A two-dimensional donor in a disc with a magnetic field, a flux line and a Robin wall: local-energy bounds

In effective atomic units, H = ½(−i∇ + A)² − 1/r acts in the 2D continuum region r < 3, with ∂ψ/∂r = −½ψ at r = 3. The vector potential A_φ = ½r + 0.5/r describes a uniform field B = 1 and a line of 0.5 flux quanta at the centre. States go as e^(imφ). The wave function is regular at r = 0. Bound E, the second level with m = 0, from both sides. Levels are counted within that sector.

Bounds are rounded outwards (lower ones down, upper ones up). Gaps come from the printed numbers.

Here ½(m/r + A_φ)² = 0.125/r² + 0.25 + 0.125r², so the kinetic energy has angular momentum 1/2.

Put r = 3x and write the radial function as r^(1/2) f(x). On 0 < x < 1,
  Hf = [−4x f″ − 8f′ − (24 − 18x − 81x³)f]/(72x).
The boundary condition is f′(1) = −2f(1). Any such f with one simple node and a bounded local energy e = Hf/f is the second eigenfunction of H − e, with eigenvalue 0, so E lies between the extremes of e. The node is put at x = 7/16. For e to stay finite, f needs f′(0) = −3f(0) (the cusp) and f″(7/16) = −(32/7)f′(7/16).

The simplest choice is f = 126224 − 378672x + 50001x² + 483004x³ − 288576x⁴ = (7 − 16x)(18032 − 12880x − 22297x² + 18036x³). Then e = (483816 − 379864x + 208794x² − 239544x³ − 602019x⁴ + 486972x⁵)/(432768 − 309120x − 535128x² + 432864x³), which is least at x = 1 and greatest near x = 0.72, so −1.96 ≤ E ≤ 1.72.

Degree 5 allows:
  f = (7 − 16x)(2891 − 2065x − 5136x² + 6793x³ − 2240x⁴) = 20237 − 60711x − 2912x² + 129727x³ − 124368x⁴ + 35840x⁵,
  f′ = −60711 − 5824x + 389181x² − 497472x³ + 179200x⁴,
  f″ = −5824 + 778362x − 1492416x² + 716800x³,
  72x·Hf = 1891218x − 7249806x² + 8422773x³ − 3898473x⁴ − 3334656x⁵ + 11153007x⁶ − 10073808x⁷ + 2903040x⁸,
  e = (90058 − 139382x + 82497x² + 2923x³ − 152112x⁴ + 183411x⁵ − 60480x⁶)/(69384 − 49560x − 123264x² + 163032x³ − 53760x⁴).
Expand both polynomials in x^j(1 − x)^(6 − j):
j | numerator | denominator | ratio
0 | 90058 | 69384 | 1.298
1 | 400966 | 366744 | 1.093
2 | 736457 | 669696 | 1.100
3 | 740251 | 562056 | 1.317
4 | 308689 | 240912 | 1.281
5 | 61382 | 57024 | 1.076
6 | 6915 | 5832 | 1.186
The denominators are positive, so f has no other zero and e is a weighted mean of the ratios. Rows 5 and 3, rounded outwards, prove 1.076 ≤ E ≤ 1.318. Subdivision sharpens that to 1.158 ≤ E ≤ 1.298, with e least near x = 0.94.

Degree 9 does better:
  f = (7 − 16x)(4704 − 3360x − 6754x² + 4135x³ + 6988x⁴ − 4895x⁵ − 3371x⁶ + 3982x⁷ − 1024x⁸) = 32928 − 98784x + 6482x² + 137009x³ − 17244x⁴ − 146073x⁵ + 54723x⁶ + 81810x⁷ − 70880x⁸ + 16384x⁹,
  f′ = −98784 + 12964x + 411027x² − 68976x³ − 730365x⁴ + 328338x⁵ + 572670x⁶ − 567040x⁷ + 147456x⁸,
  f″ = 12964 + 822054x − 206928x² − 2921460x³ + 1641690x⁴ + 3436020x⁵ − 3969280x⁶ + 1179648x⁷,
  72x·Hf = 2807952x − 8510112x² + 875148x³ + 12407274x⁴ − 5473062x⁵ − 11170377x⁶ + 18038250x⁷ − 14556453x⁸ + 2763507x⁹ + 6921522x¹⁰ − 5741280x¹¹ + 1327104x¹²,
  e = (133712 − 99616x − 186020x² + 165634x³ + 117970x⁴ − 262277x⁵ + 259474x⁶ − 100081x⁷ − 97161x⁸ + 107514x⁹ − 27648x¹⁰)/(112896 − 80640x − 162096x² + 99240x³ + 167712x⁴ − 117480x⁵ − 80904x⁶ + 95568x⁷ − 24576x⁸).
Expand both polynomials in x^j(1 − x)^(10 − j):
j | numerator | denominator | ratio
0 | 133712 | 112896 | 1.1844
1 | 1237504 | 1048320 | 1.1805
2 | 4934476 | 4192464 | 1.1770
3 | 11136738 | 9446952 | 1.1789
4 | 15780624 | 13258104 | 1.1903
5 | 14650545 | 12184608 | 1.2024
6 | 9021333 | 7521576 | 1.1994
7 | 3732211 | 3121176 | 1.1958
8 | 1006838 | 840216 | 1.1983
9 | 159134 | 133920 | 1.1883
10 | 11501 | 9720 | 1.1832
Rows 2 and 5, rounded outwards, prove 1.1769 ≤ E ≤ 1.2024. Subdivision sharpens that to 1.1805 ≤ E ≤ 1.1968, with e least near x = 0.18.

The next level in the sector is Δ ≈ 1.91 higher. Polynomials that share a numerical solution's node, near x = 0.4365, are fitted to flatten e about its energy. Checked exactly, they give:
degree | lower | upper | gap/Δ | seconds
6 | 1.13 | 1.26 | 0.068 | 0.01
8 | 1.1881 | 1.1924 | 0.0023 | 0.02
10 | 1.19011 | 1.19026 | 7.9e-5 | 0.02
12 | 1.1901844 | 1.1901874 | 1.6e-6 | 0.03
15 | 1.190185929 | 1.190185951 | 1.2e-8 | 0.06

At E ≈ 1.1902 the eigenfunction's series begins 1 − 3x + 0.179x² + 4.14x³ − 0.382x⁴ − 4.28x⁵, and f/32928 begins 1 − 3x + 0.197x² + 4.16x³ − 0.524x⁴ − 4.44x⁵. The printed f of degree 9 has ⟨r⟩ ≈ 1.955, against 1.958 for the eigenfunction (both uncertified). Its bounds are 0.0085 Δ apart, while its mean energy is only 6.8e-6 Δ below E (from unrounded values). With the node held at 7/16, the fit of degree 15 gives only 1.178 ≤ E ≤ 1.194, a gap of 0.0084 Δ.

Local-energy bounds on the lowest level at five values of m:
m | lower | upper
1 | 1.3506 | 1.3507
0 | −0.0205 | −0.0204
−1 | −0.5205 | −0.5204
−2 | −0.1494 | −0.1493
−3 | −0.0240 | −0.0239
So E lies above the lowest levels of m = 0, −1, −2 and −3, and below every level of m = 1.